An interlayer exciton above a metal gate in a magnetic field

The carriers' planes are d = 0.5 apart, and the nearer is 15 from the gate, so v = 1/√(r² + 0.25) − 1/√(r² + 930.25). In excitonic units the relative motion in the continuum plane has H = −½∇² + V, with V = −v + 0.005r² for equal masses and zero pseudomomentum in a field B = 0.2. Enclose E, the lowest level with angular momentum m = 1.

Bounds are rounded outwards (lower ones down, upper ones up), and coefficients so as to raise the parabola. Gaps and percentages come from the printed numbers.

On radial functions, with measure r dr, H = −½(d²/dr² + (1/r)d/dr) + 0.5/r² + V. Near 0, v ≈ 120/61, and far out v ≈ 465/r³. Since V ≥ −1/r, the Coulomb level with no nodes, n = 3/2, gives E ≥ −1²/(2·1.5²) = −2/9. V is concave in r², so it lies below the parabola −0.4266 + 0.0197r² that touches at r = 3.2. Its frequency is ω = √0.0394, so E ≤ −0.4266 + 2ω ≤ −0.0296.

The positive function ψ = r (r + 1.6)^(0.96) exp(−0.91r) has
  Hψ/ψ = V − 0.41405 + 0.465/r + 1.7736/(r + 1.6) + 0.0192/(r + 1.6)².
Interval arithmetic shows that this exceeds −0.125 everywhere, so by Barta's theorem E does too.
Some values, each from the unrounded v:
r | r·v | V | parabola | Hψ/ψ
0.08 | 0.155 | −1.94 | −0.426 | 4.52
0.3 | 0.505 | −1.68 | −0.425 | 0.393
0.7 | 0.791 | −1.13 | −0.417 | −0.102
1 | 0.862 | −0.857 | −0.407 | −0.121
2 | 0.905 | −0.432 | −0.348 | −0.120
3 | 0.889 | −0.251 | −0.249 | −0.124
4 | 0.862 | −0.136 | −0.111 | −0.116
7 | 0.774 | 0.134 | 0.539 | −0.00667
10 | 0.687 | 0.431 | 1.54 | 0.217

Temple's E ≥ ⟨H⟩ − variance/(ρ − ⟨H⟩) needs a floor ρ under all but one level of m = 1. Counting nodes in a staircase below V gives ρ = 0.164. The trial φ = r (1 + r)exp(−r) has Hφ = r (2 − 0.5r)exp(−r) + Vφ, so ⟨H⟩ ≈ 0.2500 − 0.4080 + 0.0438 = −0.1142, the first term being kinetic, with variance 4.19e-4. Subtracting 4.19e-4/0.278 gives E ≥ −0.1158.

Lehmann's and Ritz's bounds from r (1 + αr)exp(−αr), with a geometric sequence of α chosen afresh in each row. The moments (uncertified) are Ritz's, and the variance is that of the mixture with the highest Temple bound. Gaps are relative to the last ⟨v⟩.
functions | first α | ratio | ⟨r⟩ | ⟨v⟩ | variance | lower | upper | gap/⟨v⟩ | seconds, given the α
1 | 1 | – | 2.70 | 0.408 | 4.2e-4 | −0.1158 | −0.1142 | 0.0040 | 0.009
2 | 1 | 3 | 2.70 | 0.408 | 2.9e-4 | −0.1153 | −0.1142 | 0.0027 | 0.01
3 | 1 | 1.3 | 2.76 | 0.400 | 2.0e-4 | −0.11483 | −0.11441 | 0.0010 | 0.01
5 | 0.9 | 1.2 | 2.74 | 0.401 | 8.0e-6 | −0.114712 | −0.114688 | 6.0e-5 | 0.02
8 | 0.6 | 1.3 | 2.74 | 0.401 | 1.4e-6 | −0.1146910 | −0.1146894 | 4.0e-6 | 0.03
12 | 0.5 | 1.2 | 2.74 | 0.401 | 1.3e-8 | −0.114689882 | −0.114689837 | 1.1e-7 | 0.04

So −0.114689882 ≤ E ≤ −0.114689837. Half of the variance comes from r < 1.7 with one function, and from r < 6.4 with 12. Relative to ⟨v⟩, the earlier lower bounds fall short of the best upper one by 27% (Coulomb) and 2.6% (Barta).

Varying B:
B | parabola | lower | upper
0.07 | −0.0809 | −0.15988 | −0.15987
0.14 | −0.0569 | −0.13915 | −0.13913
0.2 | −0.0296 | −0.11469 | −0.11468
0.28 | 0.0131 | −0.07565 | −0.07563
0.56 | 0.1925 | 0.09442 | 0.09447